One electron on the bare nuclei of C₃H₅ClO₂ (SMILES O=C(O)CCCl)

The 11 nuclei of C₃H₅ClO₂ are fixed by this idealized Z-matrix, in bohr and degrees:
O1
C2 O1 2.3
O3 C2 2.55 O1 121
C4 C2 2.85 O1 127 O3 180
C5 C4 2.85 C2 110 O1 0
Cl6 C5 3.35 C4 110 C2 180
H7 O3 1.85 C2 105 O1 0
H8 C4 2.05 C2 108 O1 −120
H9 C4 2.05 C2 108 O1 120
H10 C5 2.05 C4 111 C2 60
H11 C5 2.05 C4 111 C2 −60
One nonrelativistic electron in ℝ³ has H = −½Δ − Σ Zᵢ/rᵢ in atomic units. We enclose the deepest levels of this ion, C₃H₅ClO₂⁵⁵⁺.

Bounds are rounded outwards (lower ones down, upper ones up). Percentages come from the printed numbers.

Near a nucleus Z, the other 10 attract by Φ + U₁ + U₂ + …, where the multipole Uₗ has the angular mean square (Mₗrˡ)²/(2l+1), so M₁ is the field. Its 1s level should be near e = −Z²/2 − Φ. Distances are shown rounded, but all sums use them unrounded.
Cl6: Φ = 8/8.60 + 6/7.66 + 8/9.57 + 6/5.09 + 6/3.35 + 1/11.1 + 2×1/5.46 + 2×1/4.45 ≈ 6.427, so e ≈ −150.927. The fields, 0.53 from C5, 0.23 from C4, 0.11 from O1, 0.10 from C2 and 6 more, combine to M₁ = 1.18; M₂ = 0.241 and M₃ = 0.056.

Cutting space into disjoint balls and their exterior, with Neumann conditions, lowers every level. For a nucleus alone in a ball of radius d, the slopes of hydrogen's regular s and p solutions at Zd give floors, in units of Z²: Cl (d = 0.9) has its first two levels above −0.501×289 and −0.126×289; O (d = 0.6) has no level under −0.509×64; C (d = 0.7) has no level under −0.522×36; H (d = 0.5) has no level under −3.056. In O1's ball the others attract by at most Σ Z/(distance − 0.6) ≈ 6/1.7 + 8/3.62 + 6/4.02 + 6/4.68 + 17/8.000 + 1/3.62 + 2×1/5.27 + 2×1/4.60, which rounds up to 11.8. The exterior's potential is harmonic, so it is lowest on some ball's surface. For each ball, here are that attraction, the floors under its first two levels, and the floor under the potential on its surface.
ball | others | first | second | surface
O1 | 11.8 | −44.4 | – | −25.2
C2 | 17.5 | −36.3 | – | −26.1
O3 | 11.3 | −43.9 | – | −24.7
C4 | 15.9 | −34.7 | – | −24.5
C5 | 16.0 | −34.8 | – | −24.6
Cl6 | 7.9 | −152.7 | −44.4 | −26.8
H8 (the worst H) | 15.0 | −18.1 | – | −17.0
So at most one level lies under ρ = −44.4, set by O1's first level, and the ground energy is at least −152.7, against −1568 for the united atom. The balls tried give no ρ a full hartree above the 1s levels of C and O, so those aren't enclosed.

With that count, Temple's lower bound lies about σ²/(−44.4 − e) under the energy of a trial function with variance σ². A plain 1s has σ² ≈ M₁²/Z² + 9M₂²/2Z⁴ + 45M₃²/Z⁶. The factor 1 + Σ Uₗ(1/(lZ²) + r/((l+1)Z)), over l ≤ L, cancels those multipoles and gains about 9M₁²/4Z⁴ + 15M₂²/2Z⁶ + 525M₃²/8Z⁸.
Cl6: σ² ≈ 1.18²/289 + 0.241²/18560 + 0.056²/536390 ≈ 0.0048, and with every remainder bounded it is at most 0.0049, costing 0.0049/107 = 4.6×10⁻⁵. Polarizing gains 3.8×10⁻⁵ + 1.8×10⁻⁸ + 3.0×10⁻¹¹, and leaves σ² ≤ 3.4×10⁻⁶, 1.7×10⁻⁸, 1.1×10⁻⁸ for L = 1, 2, 3.

Temple's and Ritz's bounds take 80 ms of interval arithmetic. The table has the level's enclosure without polarization, its widths before rounding as L grows, and the best enclosure.
level | near | L=0 | widths at L=1, 2, 3 | best | width/Φ
1 | Cl6 | [−150.926948, −150.926901] | 3×10⁻⁸, 2×10⁻¹⁰, 9×10⁻¹¹ | [−150.926939269, −150.926939268] | 2×10⁻⁸%

To more digits Cl6's e is in [−150.9269019, −150.9269018], so level 1 lies between 3.73×10⁻⁵ and 3.75×10⁻⁵ below it. The balls' −152.7 was 1.2% too low.